Binary alloy on the A15 lattice, with V₁, V₂, V₃, W, ε_A and ε_B

The infinite A15 lattice has sites (0,0,0), (2,2,2) of type A and (0,2,−1), (2,−1,0), (2,1,0), (0,2,1), (−1,0,2), (1,0,2) of type B, repeated with periods (4,0,0), (0,4,0) and (0,0,4), with metric R² = x² + y² + z². Each site has an occupation n = 0 or 1, and H = Σ V nᵢnⱼ + Σ W nᵢnⱼnₖ, counting each pair once, with couplings labelled by symmetry class. A solute atom also costs ε_A on type A and ε_B on type B. A solute atom has n = 1, and a host atom n = 0. W acts on every image of the triangle (0,0,0), (2,1,0), (0,2,1) (6 per site).

class | R² | example | pairs per site
1 | 4 | (2,−1,0) to (2,1,0), B–B | 3/4
2 | 5 | (0,0,0) to (2,1,0), A–B | 3
3 | 6 | (2,1,0) to (0,2,1), B–B | 3

Bound the least energy per site E₀ at each concentration θ from 0 to 1, for (V₁, V₂, V₃, W, ε_A, ε_B) = (20, 18, 3, 8, 14, 0), (20, −3, 7, 1, 0, 17) and (4, 3, 2, 2, 0, 2).

With spatial averages θ = ⟨n⟩, P = ⟨nᵢnⱼ⟩ and T = ⟨nᵢnⱼnₖ⟩, the energy per site is E = (3/4)V₁P₁ + 3V₂P₂ + 3V₃P₃ + 6WT + (1/4)ε_A θ_A + (3/4)ε_B θ_B. An inequality that holds in every state of a small cluster can be averaged over all the cluster's symmetry images. That makes it a linear constraint on these moments in any configuration, periodic or not. Below, a, b, c, … are the values on a cluster's sites, in order, and brackets give the classes of their pairs. Coexisting domains of two structures attain the chord between their points (θ, E). Kanamori's method proves a chord to be E₀ by writing E minus the chord as a sum of nonnegative terms. Overall θ = (θ_A + 3θ_B)/4.

For (20, 18, 3, 8, 14, 0), E = (7/2)θ_A + 15P₁ + 54P₂ + 9P₃ + 48T. A search of periodic cells suggests these structures, with moments (θ_A, θ_B, P₁, P₂, P₃, T):
I: the pure host; (0, 0, 0, 0, 0, 0); θ = 0, E = 0
II: solute atoms only at (1,0,−2), (−2,−1,0), (2,5,0), (0,2,1), (3,0,2), (0,−2,3), with periods (4,4,4), (4,−4,4), (−4,4,4) (32-site cell, space group I-43d); (0, 1/4, 0, 0, 0, 0); θ = 3/16, E = 0
III: solute atoms only where x − y − z ≡ 1 mod 4 (8-site cell, space group R32); (0, 1/2, 0, 0, 1/4, 0); θ = 3/8, E = 9/4
IV: host atoms only at (1,0,−2), (2,2,−2), (−2,−1,0), (0,0,0), (4,0,0), (0,4,0), (2,5,0), (0,2,1), (2,−2,2), (3,0,2), (−2,2,2), (2,2,2), (0,−2,3), (0,0,4), with periods (4,4,4), (4,−4,4), (−4,4,4) (32-site cell, space group I-43d); (0, 3/4, 1/2, 0, 1/2, 0); θ = 9/16, E = 12
V: host atoms on type A and solute atoms on type B; (0, 1, 1, 0, 1, 0); θ = 3/4, E = 24
VI: the pure solute; (1, 1, 1, 1, 1, 1); θ = 1, E = 259/2

Chord I–II is exact, as E = (7/2)θ_A + 15P₁ + 54P₂ + 9P₃ + 48T ≥ 0.
On the tetrahedron a (2,−1,0), b (2,1,0), c (1,0,2), d (3,0,2) [types BBBB; ab, cd in class 1; ac, ad, bc, bd in 3], the integer N = a+b+c+d has ⟨N⟩ = 4θ_B and ⟨N²⟩ = 4θ_B + 4P₁ + 8P₃, so (N−1)(N−2) ≥ 0 gives L₁ = 1 − 4θ_B + 2P₁ + 4P₃ ≥ 0.
Chord II–III is exact, as E − (12θ − 9/4) = (9/4)L₁ + (1/2)θ_A + (21/2)P₁ + 54P₂ + 48T ≥ 0.
On the triangle a (2,−1,0), b (0,0,0), c (2,1,0) [types BAB; ac in 1; ab, bc in 2], (a+b+c−1)(a+b+c−2) ≥ 0 gives L₂ = 1 − θ_A − 2θ_B + P₁ + 2P₂ ≥ 0.
On the sites of L₁, N = a+b+c+d has ⟨N⟩ = 4θ_B and ⟨N²⟩ = 4θ_B + 4P₁ + 8P₃, so (N−2)(N−3) ≥ 0 gives L₃ = 3 − 8θ_B + 2P₁ + 4P₃ ≥ 0.
Chord III–IV is exact, as E − (52θ − 69/4) = (21/2)L₂ + (9/4)L₃ + θ_A + 33P₂ + 48T ≥ 0.
On (2,1,0), (0,2,1) [types BB; in class 3], L₄ = ⟨(1−a)(1−b)⟩ = 1 − 2θ_B + P₃ ≥ 0.
Chord IV–V is exact, as E − (64θ − 24) = 15L₂ + 9L₄ + (5/2)θ_A + 24P₂ + 48T ≥ 0.
On (0,0,0), (2,1,0) [types AB; in class 2], L₅ = ⟨(1−a)(1−b)⟩ = 1 − θ_A − θ_B + P₂ ≥ 0.
On (2,−1,0), (2,1,0) [types BB; in class 1], L₆ = ⟨(1−a)(1−b)⟩ = 1 − 2θ_B + P₁ ≥ 0.
On (0,0,0), (2,1,0), (0,2,1) [types ABB; ab, ac in class 2; abc in T], L₇ = ⟨a(1−b)(1−c)⟩ = θ_A − 2P₂ + T ≥ 0.
Chord V–VI is exact, as E − (422θ − 585/2) = 9L₄ + 150L₅ + 15L₆ + 48L₇ + (237/2)(1 − θ_B) ≥ 0.

The formation energies E − (259/2)θ are −777/32 (II), −741/16 (III), −1947/32 (IV) and −585/8 (V). A linear program at fixed θ also bounds E₀, starting from the range that the one-site moments leave each term alone (Fréchet's inequalities). The table gives its bound at the θ of II, III, IV and V as larger clusters are admitted, and the worst gap there, relative to the 171/4 by which V beats a random arrangement with the same θ, which has E = 267/4.

θ | 3/16 | 3/8 | 9/16 | 3/4 | gap
each term alone (Fréchet) | 0 | 0 | 117/16 | 24 | 11%
plus L on ≤ 3 sites | 0 | 0 | 12 | 24 | 5.3%
plus L on ≤ 4 sites | 0 | 9/4 | 12 | 24 | 0

For (20, −3, 7, 1, 0, 17), E = (51/4)θ_B + 15P₁ − 9P₂ + 21P₃ + 6T. The candidates are:
I: θ = 0, E = 0
VII: solute atoms on type A and host atoms on type B; (1, 0, 0, 0, 0, 0); θ = 1/4, E = 0
VIII: solute atoms only at (1,0,−2), (2,2,−2), (−2,−1,0), (0,0,0), (4,0,0), (0,4,0), (2,5,0), (0,2,1), (2,−2,2), (3,0,2), (−2,2,2), (2,2,2), (0,−2,3), (0,0,4), with periods (4,4,4), (4,−4,4), (−4,4,4) (32-site cell, space group I-43d); (1, 1/4, 0, 1/4, 0, 0); θ = 7/16, E = 15/16
IX: host atoms only where x + y + z ≡ 1 mod 4 (8-site cell, space group R32); (1, 1/2, 0, 1/2, 1/4, 1/4); θ = 5/8, E = 69/8
X: host atoms only at (1,0,−2), (−2,−1,0), (2,5,0), (0,2,1), (3,0,2), (0,−2,3), with periods (4,4,4), (4,−4,4), (−4,4,4) (32-site cell, space group I-43d); (1, 3/4, 1/2, 3/4, 1/2, 1/2); θ = 13/16, E = 381/16
VI: θ = 1, E = 183/4

On (0,0,0), (2,1,0), (0,2,1) [types ABB; bc in class 3; abc in T], L₈ = ⟨bc(1−a)⟩ = P₃ − T ≥ 0.
On (0,0,0), (2,1,0), (0,2,1) [types ABB; ab in 2; bc in 3; abc in T], L₉ = ⟨b(1−a)(1−c)⟩ = θ_B − P₂ − P₃ + T ≥ 0.
Chord I–VII is exact, as E = 3L₈ + 9L₉ + (15/4)θ_B + 15P₁ + 27P₃ ≥ 0.
Chord VII–VIII is exact, as E − (5θ − 5/4) = 3L₈ + 9L₉ + (5/4)(1 − θ_A) + 15P₁ + 27P₃ ≥ 0.
Chord VIII–IX is exact, as E − (41θ − 17) = (27/4)L₁ + 3L₈ + 9L₉ + (41/4)(1 − θ_A) + (3/2)P₁ ≥ 0.
Chord IX–X is exact, as E − (81θ − 42) = (27/4)L₃ + (3/2)L₆ + 3L₈ + 9L₉ + (81/4)(1 − θ_A) ≥ 0.
Chord X–VI is exact, as E − (117θ − 285/4) = 45L₅ + 15L₆ + 27L₇ + 21L₈ + (45/4)(1 − θ_A) ≥ 0.
The formation energies E − (183/4)θ are −183/16 (VII), −1221/64 (VIII), −639/32 (IX) and −855/64 (X). At θ = 5/8 the linear program's bound, with Fréchet's inequalities always kept, drops from 69/8 to 57/8 without L₉. No other single L matters there.

For (4, 3, 2, 2, 0, 2), E = (3/2)θ_B + 3P₁ + 9P₂ + 6P₃ + 12T. The candidates are:
I: θ = 0, E = 0
VII: θ = 1/4, E = 0
VIII: θ = 7/16, E = 21/8
XI: solute atoms only where 3y + z ≡ 0, 1, 3, 4 mod 8 (16-site cell, space group P4₂/mnm); (1, 1/3, 1/6, 1/3, 0, 0); θ = 1/2, E = 4
V: θ = 3/4, E = 21/2
VI: θ = 1, E = 63/2

Chord I–VII is exact, as E = (3/2)θ_B + 3P₁ + 9P₂ + 6P₃ + 12T ≥ 0.
On the tetrahedron a (0,0,0), b (2,1,0), c (0,2,1), d (1,0,2) [types ABBB; ab, ac, ad in 2; bc, bd, cd in 3], N = a+b+c+d has ⟨N⟩ = θ_A + 3θ_B and ⟨N²⟩ = θ_A + 3θ_B + 6P₂ + 6P₃, so (N−1)(N−2) ≥ 0 gives L₁₀ = 1 − θ_A − 3θ_B + 3P₂ + 3P₃ ≥ 0.
Chord VII–VIII is exact, as E − (14θ − 7/2) = (3/2)L₂ + 2L₁₀ + (3/2)P₁ + 12T ≥ 0.
On a (2,−1,0), b (0,0,0), c (2,1,0), d (0,2,1), e (1,0,2), f (3,0,2), g (2,2,2) [types BABBBBA], add these lines, whose means follow the arrows:
  −2(b + g) → −4θ_A
  −2(a + d + f) − 3(c + e) → −12θ_B
  ac + ef → 2P₁
  ab + bc + bd + be + cg + dg + eg + fg → 8P₂
  ae + af + cd + ce + cf + de → 6P₃
Over 2⁷ states the least sum is −5, so L₁₁ = 5 − 4θ_A − 12θ_B + 2P₁ + 8P₂ + 6P₃ ≥ 0.
On the sites of L₁₁, add:
  −2(b + g) → −4θ_A
  −2(a + c + d + e + f) → −10θ_B
  ac + ef → 2P₁
  ab + bc + bd + dg + eg + fg → 6P₂
  af + cd + de → 3P₃
  abe + bce + ceg + cfg → 4T
Over 2⁷ states the least sum is −5, so L₁₂ = 5 − 4θ_A − 10θ_B + 2P₁ + 6P₂ + 3P₃ + 4T ≥ 0.
Chord VIII–XI is exact, as E − (22θ − 7) = (3/16)L₁ + (1/4)L₁₀ + (3/16)L₁₁ + (9/8)L₁₂ + (15/2)T ≥ 0.
On (0,0,0), (2,1,0), (0,2,1) [types ABB; ab, ac in 2; bc in 3; abc in T], L₁₃ = ⟨(1−a)(1−b)(1−c)⟩ = 1 − θ_A − 2θ_B + 2P₂ + P₃ − T ≥ 0.
On the tetrahedron a (0,0,0), b (2,1,0), c (0,2,1), d (1,0,2) [types ABBB; ab, ac, ad in class 2; abc, abd, acd in T], L₁₄ = ⟨abcd + a(1−b)(1−c)(1−d)⟩ = θ_A − 3P₂ + 3T ≥ 0.
Chord XI–V is exact, as E − (26θ − 9) = (3/2)L₁₂ + (3/2)L₁₃ + L₁₄ + (9/2)T ≥ 0.
Chord V–VI is exact, as E − (84θ − 105/2) = 6L₄ + 33L₅ + 3L₆ + 12L₇ + (21/2)(1 − θ_B) ≥ 0.
The formation energies E − (63/2)θ are −63/8 (VII), −357/32 (VIII), −47/4 (XI) and −105/8 (V).

The searches whose results were kept took 2 s.